Two electrons in an elliptic quantum dot in a magnetic field

Two electrons in a trap with frequencies 1 and 3, and a magnetic field of cyclotron frequency 1, have the relative Hamiltonian H = p² + ¼[1.25x² + 9.25y²] − 0.5L + λ/r on ℝ², in oscillator units, with λ = 4 and L the angular momentum. E₁ ≤ E₂ ≤ … are its singlet levels that are even under inversion.

Bounds, including ρ, are rounded outwards (lower ones down, upper ones up), and the starting bound on E₈ is lowered by a further 0.001. Gaps come from the printed numbers.

At λ = 0 the modes have frequencies ½[√(4² + 1²) ∓ √(2² + 1²)], so the levels 0.94352(i + ½) + 3.17959(j + ½), with i + j even, begin with 2.0616 at (0, 0), 3.9486 at (2, 0), 5.8356 at (4, 0), 6.1847 at (1, 1), 7.7227 at (6, 0), 8.0717 at (3, 1), 8.4207 at (0, 2) and 9.6097 at (8, 0). The tangent 4/r ≥ 6/2.04 − 2r²/2.04³ takes 0.94232 off each squared trap frequency, leaving modes 0.2264 and 3.0107. So E₁ ≥ 4.559 from 2.9412 + 0.5 × 0.2264 + 0.5 × 3.0107 and E₂ ≥ 5.012 from 2.9412 + 2.5 × 0.2264 + 0.5 × 3.0107.

Trial functions are rᵏ exp(ilθ) exp(−0.45r²), with θ the angle from the x axis and |l| ≤ k ≤ D, where the two lowest powers of l = 0 enter only as 1 + λr to keep ⟨H²⟩ finite. H sends rᵏ to (l² − k²)rᵏ⁻² + λrᵏ⁻¹ + (1.8k + 1.8 − 0.5l)rᵏ + (1.5025 − 2 cos²θ)rᵏ⁺², and between l = −2, 0 and 2, cos²θ has diagonal 1/2, 1/2, 1/2 and couplings 1/4 and 1/4.

Levels rise with λ, and if Eₙ₊₁ ≥ ρ, a state with mean η < ρ and variance σ² proves Eₙ ≥ η − σ²/(ρ − η). So start from E₈ ≥ 9.608, and raise λ while the Ritz value of E₇ (D = 28) stays under that.
λ | Ritz values just below η | η − σ²/(ρ − η) | from here on
1.3 | 6.61, 7.04, 8.35, 8.77 | 9.5662 − (5.9×10⁻⁵)/(9.608 − 9.5662) | E₇ ≥ 9.564
2.7 | 6.07, 7.43, 7.87, 9.00 | 9.4811 − (5.1×10⁻⁵)/(9.564 − 9.4811) | E₆ ≥ 9.48
3.6 | 5.13, 6.63, 7.93, 8.36 | 9.4260 − 0.00018/(9.48 − 9.4260) | E₅ ≥ 9.422
4 | 5.34, 6.86, 8.15 | 8.5715 − (1.2×10⁻⁵)/(9.422 − 8.5715) | E₄ ≥ 8.571

At λ = 4, take ρ = 8.571. On the lowest three Ritz vectors, each negative eigenvalue μ of H − ρ against (H − ρ)² gives one of Lehmann's lower bounds ρ + 1/μ, from E₃ down. E₁'s gap is relative to its Coulomb shift 3.28.
D | functions | E₃ | E₂ | E₁ | σ² for E₁ | gap | time
4 | 12 | [6.05, 8.84] | [4.59, 7.70] | ≤ 5.520 | 0.79 | – | 10 ms
6 | 24 | [6.47, 8.46] | [5.24, 7.20] | [−1.05, 5.39] | 0.31 | 196% | 10 ms
8 | 40 | [7.01, 8.32] | [5.66, 6.98] | [5.23, 5.35] | 0.10 | 3.7% | 20 ms
12 | 84 | [7.54, 8.19] | [6.74, 6.87] | [5.3365, 5.3392] | 0.0065 | 0.082% | 40 ms
16 | 144 | [8.04, 8.16] | [6.8517, 6.8575] | [5.338636, 5.338724] | 0.00027 | 0.0027% | 70 ms
24 | 312 | [8.14975, 8.15022] | [6.8568617, 6.8568715] | [5.338710320, 5.338710393] | 2.3×10⁻⁷ | 2.2×10⁻⁶% | 0.20 s
Neither 3.9486 nor 5.012 could have served as Temple's ρ for E₁. E₁'s trial state has weights 0.0006, 0.0079, 0.0796, 0.4243, 0.3403, 0.1136, 0.0271, 0.0054, 0.0010, 0.0002 in l = −6, −4, −2, 0, 2, 4, 6, 8, 10, 12, and under 0.0001 in each other l.